Frustrating spins 1 on a 6-site fragment of the triangular lattice

All 6 sites have spin s = 1. H = Σ J Sᵢ·Sⱼ over 7 bonds:
J = 1 on 1–2, 1–3, 1–4, 4–5, 5–6
J = x on 2–4, 3–4
As x rises from 0, bound the first point x* at which the ground state's total spin changes.

Bounds are rounded outwards (lower ones down, upper ones up), and the intercepts and slopes of the states' lines are rounded up. Percentages come from the printed bounds.

Write H = A + xB. For x ≤ 0, Lieb–Mattis applies to the sublattices {1,5} and {2,3,4,6}, of spins 2×1 = 2 and 4×1 = 4, so S = 2. Let E be the lowest energy with S = 2, and F that of the other 6 sectors. Certified diagonalization (<0.1 s) gives, at x = 0:
S | multiplets | energy ≥ | slope ⟨B⟩ ≤
0 | 15 | −5.511 | −1.091
1 | 36 | −6.318 | 0.939
2 | 40 | −6.845 | 1.788
3 | 29 | −5.056 | 1.818
4 | 15 | −2.470 | 1.803
5 | 5 | 0.785 | 1.905
The one sector left out has energy ≥ 4.999.

Split B into solvable pieces, with S(…) summing spins:
  S₄·S(2,3) ≥ −1×(2 + 1) = −3
So B ≥ −3. By Weyl, F ≥ −6.318 − 3x while E's state at x = 0 gives E ≤ −6.844 + 1.788x, so x* ≥ 0.526/4.788 ≥ 0.109.

E and F are concave, so they lie above their chords and below their states' lines ⟨A⟩ + x⟨B⟩. The spin holds while one of E's lines is under F's chords, and has changed once one of F's lines is under E's chords. A coarse scan first finds the spin changed at x = 0.5, so start there.
x = 0.5: E ≥ −6.041 with line −6.689 + 1.298x, and F ≥ −6.413 (S = 0) with line −5.288 − 2.249x.
  −6.844 + 1.788x minus F's chord is −0.526 at 0 and 0.463 at 0.5, so x* ≥ 0.5×0.526/0.989 ≥ 0.26.
  −5.288 − 2.249x minus E's chord is 1.557 at 0 and −0.3715 at 0.5, so x* ≤ 0.5×1.557/1.9285 ≤ 0.41.
x = 0.3: E ≥ −6.334 with line −6.81 + 1.593x, and F ≥ −6.214 (S = 1) with line −6.123 − 0.301x.
  [0, 0.3] is safe: at worst, at 0.3, −6.332 < −6.214.
  −6.81 + 1.593x minus F's chord is −0.1181 at 0.3 and 0.3995 at 0.5, so x* ≥ 0.3 + 0.2×0.1181/0.5176 ≥ 0.345.
  −6.123 − 0.301x minus E's chord is 0.1207 at 0.3 and −0.2325 at 0.5, so x* ≤ 0.3 + 0.2×0.1207/0.3532 ≤ 0.369.
x = 0.38: E ≥ −6.2096 with line −6.7789 + 1.4985x, and F ≥ −6.2506 (S = 1) with line −6.0166 − 0.6156x.
  −6.7789 + 1.4985x minus F's chord is −0.11535 at 0.3 and 0.04113 at 0.38, so x* ≥ 0.3 + 0.08×0.11535/0.15648 ≥ 0.3589.
  −6.0166 − 0.6156x minus E's chord is 0.13272 at 0.3 and −0.040928 at 0.38, so x* ≤ 0.3 + 0.08×0.13272/0.173648 ≤ 0.3612.
x = 0.36: E ≥ −6.2398 with line −6.7885 + 1.5244x, and F ≥ −6.239 (S = 1) with line −6.0441 − 0.5413x.
  [0.3, 0.36] is safe: at worst, at 0.36, −6.2397 < −6.2390.
  −6.7885 + 1.5244x minus F's chord is −0.000716 at 0.36 and 0.041372 at 0.38, so x* ≥ 0.36 + 0.02×0.000716/0.042088 ≥ 0.3603.
  −6.0441 − 0.5413x minus E's chord is 0.000832 at 0.36 and −0.040194 at 0.38, so x* ≤ 0.36 + 0.02×0.000832/0.041026 ≤ 0.3605.

So 0.3603 ≤ x* ≤ 0.3605. The width is 0.056% of the lower end, and Weyl's bound reached 30% of that end. To first order in x, S = 0 would cross at (−5.511 + 6.845)/(1.788 + 1.091) ≈ 0.463. Classical spins start to cant near 0.333. Further diagonalization finds a ground state with S = 1 at x = 0.362; S = 0 at x = 0.5, 1, 1.5, 2, 3, 5 and 10.